Ten quantum particles joined as a tree with five leaves: bounds from springs

Ten distinguishable particles of mass 1 move in the three-dimensional continuum at zero total momentum. They are bonded along 1–2, 1–3, 2–7, 3–4, 3–5, 3–6, 7–8, 8–9, 8–10, and H = Σpᵢ²/2mᵢ + Σ_bonds v(r), with ħ = 1. Bound the ground-state energy E for v = −1/r and v = r⁴.

Bounds are rounded outwards (lower ones down, upper ones up), and the constants in their formulas in the safe direction. Percentages come from the printed numbers.

If the kinetic energy is at least Σap², with each p conjugate to its bond, then E is at least the sum of the lowest levels e(a) of ap² + v. The naive split divides each particle's 1/2m equally among its bonds. Any springs kr²/2 on the bonds give a split that wastes nothing: if their ground state has ⟨r²⟩ = (3/2)D on a bond, then a = kD²/2 and p = Σₗ⟨rₗ·r⟩pₗ/⟨r²⟩ (optimized Hall–Post). In the tables D, a and e are rounded down in turn, and sums count each bond of a row. For k = 1 the normal modes' z = ω² solve (z − 1)³(z⁶ − 15z⁵ + 84z⁴ − 216z³ + 251z² − 109z + 10) = 0, and are 0.123, 0.684, 1, 1, 1, 1.78, 3.10, 4.21, 5.10, so Σω = ΣD ≈ 11.58.
bonds | naive a | D | a
1–2 | 1/4 + 1/4 = 1/2 | 1.27096 | 0.80766
1–3 | 1/4 + 1/8 = 3/8 | 1.21692 | 0.74044
2–7 | 1/4 + 1/4 = 1/2 | 1.27427 | 0.81188
3–4, 3–5, 3–6 | 1/8 + 1/2 = 5/8 | 1.30550 | 0.85216
7–8 | 1/4 + 1/6 = 5/12 | 1.24902 | 0.78002
8–9, 8–10 | 1/6 + 1/2 = 2/3 | 1.32824 | 0.88211

For v = −1/r, scaling gives e(a) = −0.25/a. The best springs obey k ∝ 1/D^(3/2), solved by iteration (0.1 s) and rounded.
bond | naive e | e at k = 1 | tuned k | D | a | e
1–2 | −0.5000 | −0.3096 | 0.87 | 1.3580 | 0.8022 | −0.3117
1–3 | −0.6667 | −0.3377 | 1 | 1.2382 | 0.7665 | −0.3262
2–7 | −0.5000 | −0.3080 | 0.85 | 1.3793 | 0.8085 | −0.3093
3–4 (×3) | −0.4000 | −0.2934 | 0.75 | 1.5011 | 0.8449 | −0.2959
7–8 | −0.6000 | −0.3206 | 0.89 | 1.3380 | 0.7966 | −0.3139
8–9 (×2) | −0.3750 | −0.2835 | 0.68 | 1.6025 | 0.8731 | −0.2864
Summing over bonds gives E ≥ −4.2167 (naive), −2.7231 (k = 1) and −2.7216 (tuned k). Parabolas α + 0.0243 kr²/2 that touch v lie above it, so envelope theory gives Σα + (3/2)Σω ≤ −3.6270 + 15.5101 × √0.0243, and E ≤ −1.2092. A Gaussian with variances sD has ⟨H⟩ ≤ 3.8776/s − 5.9850/√s, so E ≤ −2.3094 at s = 1.68. Write it as exp(−ρ²/4s). Any function of this hyperradius ρ sees at most −0.57446∇² − 30.225/ρ in 27 dimensions, the operator that reproduces those terms, so E ≤ −2.3524. On a tree, a product of two-body ground states has no cross terms, so E ≤ 9 e(1) ≤ −2.2500.
Thus −2.7216 ≤ E ≤ −2.3524. Relative to the best upper bound, the three splits fall short by 79%, 16% and 16%, and the envelope misses by 49%. Tuning the springs closes under 1% of the gap left at k = 1.

For v = r⁴, scaling gives e(a) ≥ 3.79967 a^(2/3). The best springs obey k ∝ D, solved by iteration (0.1 s) and rounded.
bond | naive e | e at k = 1 | tuned k | D | a | e
1–2 | 2.393 | 3.2953 | 0.97 | 1.29175 | 0.80927 | 3.2997
1–3 | 1.975 | 3.1098 | 0.94 | 1.25082 | 0.73533 | 3.0955
2–7 | 2.393 | 3.3067 | 0.97 | 1.29429 | 0.81246 | 3.3083
3–4 (×3) | 2.777 | 3.4152 | 0.99 | 1.31299 | 0.85335 | 3.4184
7–8 | 2.119 | 3.2197 | 0.96 | 1.27253 | 0.77727 | 3.2121
8–9 (×2) | 2.899 | 3.4948 | 1 | 1.32919 | 0.88337 | 3.4981
Summing over bonds gives E ≥ 23.009 (naive), 30.1667 (k = 1) and 30.1670 (tuned k). Parabolas α + 3.99 kr²/2 that touch v lie below it, so envelope theory gives Σα + (3/2)Σω ≥ −8.585 + 17.195 × √3.99, and E ≥ 25.761. A Gaussian with variances sD has ⟨H⟩ ≤ 4.2990/s + 228.50 s², so E ≤ 30.548 at s = 0.211. Functions of its hyperradius see at most −0.63689∇² + 0.29183 ρ⁴ in 27 dimensions, so E ≤ 30.478. On a tree, a product of two-body ground states has no cross terms, so E ≤ 9 e(1) ≤ 34.198, as e(1) ≤ 3.79968.
Thus 30.1670 ≤ E ≤ 30.478. Relative to the best upper bound, the three splits fall short by 25%, 1.0% and 1.0%, and the envelope misses by 15%. Tuning the springs closes under 1% of the gap left at k = 1.